Two bosons on a ring with a well

Two bosons (ħ = m = 1) move in the continuum on a ring of circumference 10, with −5 ≤ x ≤ 5, in the potential v(x) = −2χ[−0.5, 0.5], where χ is 1 on its interval and 0 elsewhere. They have the softened dipolar repulsion w(r) = 0.5/(r² + 0.5625)^(3/2) along the chord r = (10/π)|sin(πΔx/10)|. E is the lowest level without flux. What does a flux Φ of half a quantum do?

Bounds, including those on w and one-particle levels, are rounded outwards (lower ones down, upper ones up). Tabulated gaps come from the printed numbers.

The lowest one-particle levels are:
Φ | orbital | free wavenumber | energy to first order in v | certified at least
0 | 1 | 0 | 0 − 0.200 | −0.908
0 | 2, 3 | ±(1/5)π | 0.197 − 0.200 ± 0.187 | 0.070, 0.178
0 | 4, 5 | ±(2/5)π | 0.790 − 0.200 ± 0.151 | 0.600, 0.721
0 | 6, 7 | ±(3/5)π | 1.777 − 0.200 ± 0.101 | 1.584, 1.650
½ | 1, 2 | ±(1/10)π | 0.049 − 0.200 ± 0.197 | −0.908, 0.044
Dropping w gives E ≥ −2 × 0.908 = −1.816, and w ≥ w(10/π) ≥ 0.014 raises that to −1.802.

A preliminary trial state gives E ≤ −1.2. Bazley's inequality w ≥ P[P(w + c)⁻¹P]⁻¹P − c holds for any projection P and shift c > 0. If P keeps the orbital products with energy under the cutoff −1.2 + c, all others stay at or above −1.2, and a finite matrix gives the bound. For the orbitals (1,1) alone, ⟨w⟩ ≈ 0.664 would become 1/1.256 − 0.3 ≈ 0.496 at c = 0.3. The cutoff −0.9 keeps one state and gives −1.319. The best trial state's main configurations in the first eight orbitals have these uncertified weights.
orbitals | energy | in that matrix's lowest state | in the best trial state
(1,1) | −2 × 0.908 = −1.816 | 1.0000 | 0.9548
(1,2) | −0.908 + 0.070 = −0.838 | left out | 0.0233
(1,4) | −0.908 + 0.600 = −0.308 | left out | 0.0145
(1,6) | −0.908 + 1.584 = 0.676 | left out | 0.0027
(3,5) | 0.178 + 0.721 = 0.899 | left out | 0.0009
(5,5) | 2 × 0.721 = 1.442 | left out | 0.0006
(3,3) | 2 × 0.178 = 0.356 | left out | 0.0005
all others | – | under 0.0005 | 0.0027

Rayleigh–Ritz gives upper bounds, and gaps are relative to w's effect, 0.612.
c | cutoff | states | lower | upper | gap | time
0.3 | −0.9 | 1 | −1.32 | −1.15 | 28% | 30 ms
1.5 | 0.3 | 7 | −1.229 | −1.181 | 7.8% | 30 ms
3 | 1.8 | 20 | −1.212 | −1.192 | 3.3% | 30 ms
10 | 8.8 | 79 | −1.2046 | −1.2032 | 0.23% | 40 ms
30 | 28.8 | 241 | −1.20428 | −1.20398 | 0.049% | 80 ms
At the fixed cutoff 8.8, c = 0.5 gives −1.21509, c = 5 gives −1.20555, c = 10 gives −1.20459 and c = 11 gives only the omitted states' 8.8 − 11 = −2.2. Altogether −1.20428 ≤ E ≤ −1.20398. Even without w, the enclosures of the orbital energies would leave a gap of 0.00029.

The same method encloses the other state.
state | bound without w | main orbitals and weight | lower | upper | minus E
lowest level at Φ = ½ | −1.816 | (1,1), 96% | −1.20307 | −1.20277 | [0.00091, 0.00151]
The flux raises the ground state by between 0.00091 and 0.00151.

Other repulsions give:
w | ground state at Φ = 0 | at Φ = ½ | shift
0.05/(r² + 0.5625)^(3/2) | [−1.74928, −1.74898] | [−1.74924, −1.74895] | [−0.00026, 0.00033]
0.125/(r² + 0.5625)^(3/2) | [−1.65197, −1.65168] | [−1.65191, −1.65161] | [−0.00023, 0.00036]
0.25/(r² + 0.5625)^(3/2) | [−1.49484, −1.49454] | [−1.49468, −1.49438] | [−0.00014, 0.00046]
0.75/(r² + 0.5625)^(3/2) | [−0.96505, −0.96479] | [−0.95381, −0.95353] | [0.01098, 0.01152]